Choosing moments to bound the energy of a C₁₂H₁₂ non-Kekulé diradical with one hexagon in the Hubbard model

The molecule is C₁₂H₁₂, with the SMILES [CH2]C(=C)C1=CC(=C)C([CH2])=CC1=C. Its 12 carbons, numbered in that order, have one π orbital each, and the 12 bonds are 1–2–3, 4–5–6–7, 8–9, 10–11–12, 2–4, 4–11, 6–8 and 8–10. The Hamiltonian is H = −t Σ hᵢⱼ + U Σ nᵢ↑nᵢ↓, where hᵢⱼ = Σσ (c†ᵢσ cⱼσ + h.c.) hops along a bond. Here t = 1 and U = 2, so energies are in units of t.

E₀ is the lowest energy of this finite lattice model with 12 π electrons. Which of 10 families of constraints raise a lower bound on it most cheaply?

Bounds are rounded outwards (lower ones down, upper ones up), and in the table of candidates, shares between 1.5% and 2% are rounded down. Unless stated otherwise, gaps and percentages come from the printed numbers.

The Hückel levels are ±2.347, ±1.795, ±1.414, ±1.057, ±0.389 and 0 (twice), so 12 free electrons leave an open shell, with two in the two orbitals at 0, at a total of −14.00. With the interaction, the best determinant found, with Sᶻ = 1, gives E₀ ≤ −8.806, and a Lanczos vector of spin 1 over 853,776 determinants gives E₀ ≤ −9.405. Their difference, 0.599, serves as the correlation energy.

A ground state makes the matrix ⟨A†B⟩ positive semidefinite for A, B in any list of operators, and has ⟨A†(Σnᵢ − 12)⟩ = 0, so the least ⟨H⟩ under these conditions is a lower bound. The first list has 1, cᵢσ, nᵢ, nᵢ↑nᵢ↓, cᵢ↑cᵢ↓, the spins Sᵢ and their adjoints. Averaging over spin rotations, particle–hole conjugation and the symmetry (1↔3) leaves 265 unknown moments, and the bound is −14.005, which up to rounding is no better than dropping the interaction. No state has the optimal moments found. They make atom 2 empty, single and double with probabilities p₀ = 0.000, p₁ = 1.000 and p₂ = 0.000, for which Cauchy–Schwarz limits √(⟨h₁₂⟩² + ⟨h₂₃⟩² + ⟨h₂₄⟩²) to √(8p₁)(√p₀ + √p₂) = 0.00, yet they have √(1.307² + 1.307² + 0.741²) = 1.99.

At atom 2 the equations of motion are
  [c₂↑, H] = −c₁↑ − c₃↑ − c₄↑ + 2n₂↓c₂↑,
  [n₂↓c₂↑, H] = 2n₂↓c₂↑ − (n₂↓c₁↑ − S⁻₂c₁↓ + c†₁↓c₂↑c₂↓) − (n₂↓c₃↑ − S⁻₂c₃↓ + c†₃↓c₂↑c₂↓) − (n₂↓c₄↑ − S⁻₂c₄↓ + c†₄↓c₂↑c₂↓).
They suggest some of these 10 candidates, each taken together with adjoints, spin-rotated images and i ↔ j:
- Hubbard operators: nᵢ↓cᵢ↑ on the 12 atoms
- hops: Σσ c†ᵢσ cⱼσ on the 12 bonds
- triplet pairs: cᵢ↑cⱼ↑ on the 12 bonds
- spin-dressed electrons: Sᶻᵢcⱼ↑ + S⁻ᵢcⱼ↓ on the 12 bonds
- charge-dressed electrons: nᵢcⱼ↑ on the 12 bonds
- spin twists: Sᵢ×Sⱼ on the 12 bonds
- assisted hops: Σσ (nᵢ,−σ − ½)c†ᵢσ cⱼσ on the 12 bonds
- distant pair dressings: c†ₖ↓cᵢ↑cᵢ↓ on the 17 pairs i, k two bonds apart
- two-site density matrices: ρ ⪰ 0 on the 12 bonds
- three-site density matrices: ρ ⪰ 0 on the 17 connected triples

Each round tries every candidate left. The table gives the share of the remaining gap that it closes, and in brackets the moments that it adds. Of those that close at least 2% and a third of the round's largest share, the best per added moment is kept. A row ends when its family is kept. We stop after six rounds. Figures for sets whose bounds aren't printed use unrounded values.

candidate | round 1 | round 2 | round 3 | round 4 | round 5 | round 6
Hubbard operators | 84% (81) | 77% (70)
hops | 40% (212) | 22% (212) | 0% (212) | 0% (212) | 1.9% (149) | 0.2% (149)
triplet pairs | 0% (56) | 0% (56) | 0% (56) | 0% (56) | 0% (40) | 0% (40)
spin-dressed electrons | 0% (207) | 49% (196) | 59% (296)
charge-dressed electrons | 56% (207) | 37% (196) | 17% (296) | 10% (456) | 15% (378)
spin twists | 0% (56) | 16% (56) | 3% (56) | 7% (56) | 0% (40) | 0% (40)
assisted hops | 39% (626) | 23% (615) | 0% (615) | 0% (615) | 0.3% (458) | <0.1% (458)
distant pair dressings | 0% (383) | 5% (383) | 7% (521) | 4% (798) | 6% (736) | 6% (946)
two-site density matrices | 32% (11)
three-site density matrices | 61% (574) | 44% (563) | 24% (532) | 31% (454)

round | added | moments | largest block | seconds for the kept set | E₀ ≥ | gap/correlation energy
1 | two-site density matrices | 276 | 12 | 0.3 | −12.543 | 524%
2 | Hubbard operators | 346 | 22 | 0.2 | −10.133 | 122%
3 | spin-dressed electrons | 642 | 44 | 0.5 | −9.706 | 50%
4 | three-site density matrices | 1096 | 44 | 2.2 | −9.614 | 35%
5 | charge-dressed electrons | 1474 | 66 | 3.3 | −9.582 | 30%
6 | distant pair dressings | 2420 | 97 | 10 | −9.571 | 28%

The spin-dressed electrons work together with the two-site density matrices: they raise the bound by under 0.001 in round 1, but by 1.532 in round 2. Once the Hubbard operators are in, the gain from three-site density matrices falls from 1.365 to 0.176. Leaving one family out of the final set multiplies its gap by 1.00 (two-site density matrices), 2.4 (Hubbard operators), 2.4 (spin-dressed electrons), 1.41 (three-site density matrices), 1.18 (charge-dressed electrons) and 1.07 (distant pair dressings).

Here are some uncertified moments of the optima found, beside the symmetry-averaged trial state's. Some spin correlations are left out.

moment | round 1 | round 2 | round 6 | trial state
⟨n₁↑n₁↓⟩ | 0.053 | 0.074 | 0.101 | 0.106
⟨n₂↑n₂↓⟩ | 0.053 | 0.174 | 0.182 | 0.185
⟨n₄↑n₄↓⟩ | 0.053 | 0.149 | 0.177 | 0.183
⟨n₅↑n₅↓⟩ | 0.053 | 0.135 | 0.160 | 0.170
⟨n₆↑n₆↓⟩ | 0.053 | 0.166 | 0.183 | 0.186
⟨h₁₂⟩ | 1.227 | 1.215 | 1.189 | 1.203
⟨h₂₄⟩ | 0.950 | 0.779 | 0.775 | 0.727
⟨h₄₅⟩ | 1.230 | 1.268 | 1.337 | 1.391
⟨h₄,₁₁⟩ | 0.996 | 0.850 | 0.839 | 0.803
⟨h₅₆⟩ | 1.230 | 0.993 | 0.951 | 0.910
⟨S₁·S₂⟩ | – | – | −0.261 | −0.262
⟨S₂·S₄⟩ | – | – | −0.104 | −0.079
⟨S₄·S₅⟩ | – | – | −0.292 | −0.306
⟨S₄·S₁₁⟩ | – | – | −0.109 | −0.096

The mean occupations per one-electron orbital, each rounded on its own, are:

level | round 1 | round 2 | round 6 | trial state
−2.347 | 1.993 | 1.978 | 1.965 | 1.962
−1.795 | 1.972 | 1.963 | 1.952 | 1.948
−1.414 | 1.981 | 1.943 | 1.933 | 1.934
−1.057 | 1.993 | 1.904 | 1.904 | 1.905
−0.389 | 1.958 | 1.614 | 1.745 | 1.762
0.000 | 1.000 | 1.000 | 1.000 | 1.000
0.389 | 0.042 | 0.386 | 0.255 | 0.238
1.057 | 0.007 | 0.096 | 0.096 | 0.095
1.414 | 0.019 | 0.057 | 0.067 | 0.066
1.795 | 0.028 | 0.037 | 0.048 | 0.052
2.347 | 0.007 | 0.022 | 0.035 | 0.038

With the multipliers checked in interval arithmetic, the families kept give −9.571 ≤ E₀ ≤ −9.405. For other values of U, here is the bracket with the first list and Hubbard operators, and the share of it that one more family closes.

U | 1 | 4 | 8 | 16
E₀ ≤ | −11.463 | −6.515 | −3.742 | −1.950
E₀ ≥ | −11.816 | −7.733 | −5.041 | −2.842
hops | 0% | 0% | 0% | 0%
triplet pairs | 0% | 0% | 0% | 0%
spin-dressed electrons | 60% | 56% | 57% | 59%
charge-dressed electrons | 14% | 19% | 20% | 17%
spin twists | 0% | 0% | 0% | 0%
assisted hops | 0% | 0% | 0% | 0%
distant pair dressings | 14% | 2% | 1% | 0.1%
two-site density matrices | 0% | 0% | 0% | 0%
three-site density matrices | 30% | 24% | 28% | 30%